Casimir bounds for spins 1/2 on a dodecagonal bipyramid

All 14 sites have spin s = 1/2. H = Σ J Sᵢ·Sⱼ over 36 bonds:
J = 2 on 1–13, 1–14, 2–13, 2–14, 3–13, 3–14, 4–13, 4–14, 5–13, 5–14, 6–13, 6–14, 7–13, 7–14, 8–13, 8–14, 9–13, 9–14, 10–13, 10–14, 11–13, 11–14, 12–13, 12–14
J = 1 on 1–2, 1–12, 2–3, 3–4, 4–5, 5–6, 6–7, 7–8, 8–9, 9–10, 10–11, 11–12
Bound E₀, the lowest of its 16,384 energies, by splitting H into solvable pieces.

Bounds are rounded outwards (lower ones down, upper ones up). Gaps, the slack and its shares come from the printed numbers.

If H is a sum of pieces, E₀ is at least the sum of their lowest eigenvalues. S(A) sums the spins on the sites A, so S(A)² = Σ s(s+1) + 2Σ Sᵢ·Sⱼ. Two such spins of sizes a and b, coupled to c (written a ⊗ b → c), have S(A)·S(B) = [c(c+1) − a(a+1) − b(b+1)]/2. Images are under the 48 symmetries generated by (2 12)(3 11)(4 10)(5 9)(6 8), (13 14) and (1 2 3 4 5 6 7 8 9 10 11 12).

Minimizing each bond, E₀ ≥ −12×(1/2)×(1/2 + 1) − 24×2×(1/2)×(1/2 + 1) = −45. That would need S₁₃·S(1…12) = −12×0.75 = −9, below its minimum −3.5.

A star is a site with some of its neighbours. A linear program shares the couplings among stars:
  1.5 S₁₃·S(1…12) ≥ −1.5×(1/2)×(6 + 1) = −5.25; likewise S₁₄·S(1…12)
  0.5 S₁·S(2,12,13,14) ≥ −0.5×(1/2)×(2 + 1) = −0.75 [12 images]
Pairs in several pieces get their full J: 2×0.5 = 1 on 1–2; 1.5 + 0.5 = 2 on 1–13 (and pairs equivalent by symmetry). So E₀ ≥ −2×5.25 − 12×0.75 = −19.5. No weights do better: ⟨Sᵢ·Sⱼ⟩ = −11/24 on 1–2; −7/24 on 1–13 (and images) obeys all such inequalities at this energy. But it makes S(1,2,13)² = 2.25 + 2×(−11/24 − 2×7/24) = 1/6, below its minimum 0.75.

Adding triangles:
  S₁₃·S(1…12) ≥ −(1/2)×(6 + 1) = −3.5; likewise S₁₄·S(1…12)
  0.25 S(1,2,13)² ≥ 0.25×(1/2)×(3/2) = 0.1875 [24 images]
Pairs in several pieces get their full J: 2×0.5 = 1 on 1–2; 1 + 2×0.5 = 2 on 1–13 (and pairs equivalent by symmetry). Subtract the squares' s(s+1) terms, 18×0.75 = 13.5. So E₀ ≥ −2×3.5 + 24×0.1875 − 13.5 = −16. Bicliques such as S(13,14)·S(1…12) gain nothing.

S(A)², S(B)² and S(A)·S(B) commute, so mixed pieces are solvable too, bonded or not:
  (97/50) S₁₃·S(1…12) + (3/25) S(1…12)² is least at 1/2 ⊗ 4 → 7/2: (97/50)×(−5/2) + (3/25)×20 = −49/20 [2 images]
  −(3/100) S₁·S(3,6,7,11,13) + (1/200) S(3,6,7,11,13)² is least at 1/2 ⊗ 3/2 → 2: −(3/100)×(3/4) + (1/200)×(15/4) = −3/800 [48 images]
  −(3/100) S₁·S(5,6,7,8,13) + (1/200) S(5,6,7,8,13)² is least at 1/2 ⊗ 3/2 → 2: −(3/100)×(3/4) + (1/200)×(15/4) = −3/800 [48 images]
  −(4/25) S(1,2,3)·S(4,5,6) + (11/200) S(1,2,3)² + (11/200) S(4,5,6)² is least at 1/2 ⊗ 1/2 → 1: −(4/25)×(1/4) + (11/200)×(3/4) + (11/200)×(3/4) = 17/400 [12 images]
  −(1/50) S(1,7)·S(3,4,5,13) + (1/100) S(3,4,5,13)² is least at 1 ⊗ 1 → 2: −(1/50)×1 + (1/100)×2 = 0 [24 images]
  −(9/50) S₁·S₃ ≥ −(9/50)×(1/2)×(1/2) = −9/200 [12 images]
  −(2/25) S₁·S₅ ≥ −(2/25)×(1/2)×(1/2) = −1/50 [12 images]
Pairs in several pieces get their full J: 2×6/25 + 4×11/100 + 4×1/50 + 16×1/100 − 4/25 = 1 on 1–2; 2×6/25 + 2×11/100 + 2×1/50 + 8×1/100 − 4×1/50 − 8×3/100 − 2×4/25 − 9/50 = 0 on 1–3; 2×6/25 + 8×1/100 − 4×1/50 − 3×4/25 = 0 on 1–4; 2×6/25 + 12×1/100 − 4×1/50 − 4×3/100 − 2/25 − 2×4/25 = 0 on 1–5; 2×6/25 + 4×1/100 − 12×3/100 − 4/25 = 0 on 1–6; 2×6/25 − 16×3/100 = 0 on 1–7; 97/50 + 3×1/50 + 16×1/100 − 2×1/50 − 4×3/100 = 2 on 1–13 (and pairs equivalent by symmetry). Subtract the squares' s(s+1) terms, (51/5)×(3/4) = 153/20. So E₀ ≥ −2×49/20 − 48×3/800 − 48×3/800 + 12×17/400 − 12×9/200 − 12×1/50 − 153/20 = −659/50.

Any state's mean energy bounds E₀ from above. A collinear state with 13, 14 down frustrates 1–2, 1–12, 2–3, 3–4, 4–5, 5–6, 6–7, 7–8, 8–9, 9–10, 10–11, 11–12 and gives −24×0.5 + 12×0.25 = −9. In a coupled state Sᵢ acts as gᵢS(A) (projection theorem), with g = 1 at first. Joining A to B adds the energy K times the product S(A)·S(B), where K = Σ J gᵢgⱼ over the bonds between them:
  Align S(1…12) to 6: g = 1/12, inner bonds 12×1×0.25 = 3.
  Align S(13,14) to 1: g = 1/2.
  S(1…12) with S(13,14), 6 ⊗ 1 → 5: product (30 − 42 − 2)/2 = −7, K = 24×2×(1/12)×(1/2) = 2, energy −14.
So E₀ ≤ 3 − 14 = −11, with S = 5.

method | certified E₀ | relative gap to −11.000
36 bonds | ≥ −45.000 | 309%
+ 8298 stars | ≥ −19.500 | 77%
+ 24 triangles | ≥ −16.000 | 45%
+ 4119 bicliques | ≥ −16.000 | 45%
158 pieces as above | ≥ −13.180 | 20%
best mixed pieces found on pairs, ≤ 6 connected sites, stars or bicliques (0.2 s) | ≥ −13.066 | 19%
SDP, ⟨O†O⟩ ≥ 0 for O linear in the spins (8 moments, <0.1 s) | ≥ −27.001 | 145%
SDP, O quadratic (134 moments, 0.2 s) | ≥ −11.506 | 4.6%
collinear | ≤ −9.000 | 18%
coupled | ≤ −11.000 | 0
diagonalization (blocks ≤ 1001, 2 s) | −11.00001 to −10.99999 | <0.001%

Uncertified ⟨Sᵢ·Sⱼ⟩, averaged over images, in one of the degenerate ground states (coupled state in brackets): 0.083 (0.250) on 1–2, −0.250 (−0.292) on 1–13. The last split's slack, −11 + 13.18 = 2.18, divides among its pieces by how far their means in that state (from unrounded correlations) exceed their minima:
piece | mean | minimum | share with images
−0.16 S(1,2,3)·S(4,5,6) + 0.055 S(1,2,3)² + 0.055 S(4,5,6)² | 0.1125 | 0.0425 | 39%
1.94 S₁₃·S(1…12) + 0.12 S(1…12)² | −2.22 | −2.45 | 21%
−0.03 S₁·S(5,6,7,8,13) + 0.005 S(5,6,7,8,13)² | 0.0046 | −3/800 | 18%
−0.03 S₁·S(3,6,7,11,13) + 0.005 S(3,6,7,11,13)² | 0.0013 | −3/800 | 11%
−0.02 S(1,7)·S(3,4,5,13) + 0.01 S(3,4,5,13)² | 0.010 | 0 | 11%
−0.18 S₁·S₃ | −0.045 | −0.045 | 0%
−0.08 S₁·S₅ | −0.02 | −0.02 | 0%